How much frustration a ferromagnet on the pendant-spin triakis triangular lattice survives, J = (J₁, −0.5, −1, −0.25)

Spins 1/2 sit on the infinite triakis triangular lattice with one extra site hanging from every site. Its 2D cell has six sites (A, B1, B2, C, D1, D2), and A(1,0) is A shifted by (1,0) cells. Each cell's twelve bonds form four symmetry classes:
class 1, J₁ > 0: A–A(1,0), A–A(0,1), A–A(1,−1) (making a connected net)
class 2, J₂ = −0.5: A–B1, A–B1(−1,0), A–B1(0,−1), A–B2, A–B2(1,0), A–B2(0,1) (making a connected net)
class 3, J₃ = −1: A–C (to the pendant sites, making dimers)
class 4, J₄ = −0.25: B1–D1, B2–D2 (to the pendant sites, making dimers)
H = Σ J Sᵢ·Sⱼ counts each bond once, with ħ = 1. Bound J₁*, the largest J₁ at which the fully polarized state is a ground state.

Bounds are rounded outwards (lower ones down, upper ones up). Gaps come from the printed bounds.

Let p₁, p₂, p₃, p₄ average the singlet projector Π = 1/4 − S·S by class. A cell's energy exceeds the polarized state's by −3J₁p₁ + 3p₂ + p₃ + 0.5 p₄. Three spins obey aΠ₁₂ + bΠ₂₃ ≥ Π₁₃/(1/a + 1/b) for a, b > 0, like conductances in series. The path A–B2(1,0)–A(1,0) spans a class-1 bond. Sharing each ferromagnetic coupling among that path's symmetry copies gives 1/2 to each of its two class-2 bonds. So J₁* ≥ 1/(2 × 2) = 1/4.

To test magnons of long wavelength, tilt the spins by small angles proportional to u = 0, 1, −1, 0, 1, −1 on A, B1, B2, C, D1, D2, growing by 3 and 0 per cell along the axes. A bond's Π is then proportional to (Δu)², and by class Σ(Δu)² is 2 × 3² = 18, 4 × 1² + 2 × 2² = 12, 0 and 0. So J₁* ≤ (0.5 × 12)/18 = 1/3 < 0.334.

A search for compact bound states of two, three or four magnons found none that beats one magnon.

Spread the coefficients of −3J₁p₁ + 3p₂ + p₃ + 0.5 p₄ over a cluster to make an operator W, perhaps with added terms whose weights cancel over equivalent places. If W ≥ 0, then summing its symmetry copies shows that no state lies below the polarized one, so J₁* ≥ J₁. Here is one of 3 clusters tried with tuned weights, the best trade-off of bound and simplicity in its size range:
I, a class-2 bond with four of its 13 neighbours: A, B1, C, D1, A(1,0), A(0,1)
The table has the best J₁ at which a search by Newton's method certified each, to 0.001, with the number of free weights in brackets.
cluster | sites | equal weights | tuned weights | added pair terms | added four-site terms | gap relative to 0.334 | seconds
I | 6 | 0.333 | 0.333 (2) | 0.333 (3) | 0.333 (8) | 0.30% | 0.2

At J₁ = 0.33, number the sites of I from 1 to 6 and share out these weights evenly:
Π, class 1, total −0.99: −0.66 over 1–5, 1–6; −0.33 over 5–6
Π, class 2, total 3: 1 over 1–2; 2 over 2–5, 2–6
Π, class 3, total 1: 1 over 1–3
Π, class 4, total 0.5: 0.5 over 2–4
Interval Cholesky factorization proves W ≥ 0.0032 outside the polarized multiplet, where it vanishes, so J₁* ≥ 0.33. The table's 0.333 comes from a separate certificate at that J₁, with equal weights.

The best lower bound is the table's entry for I with equal weights, whose certificate isn't printed. So 0.333 ≤ J₁* ≤ 0.334. The two sides are only 0.001 apart.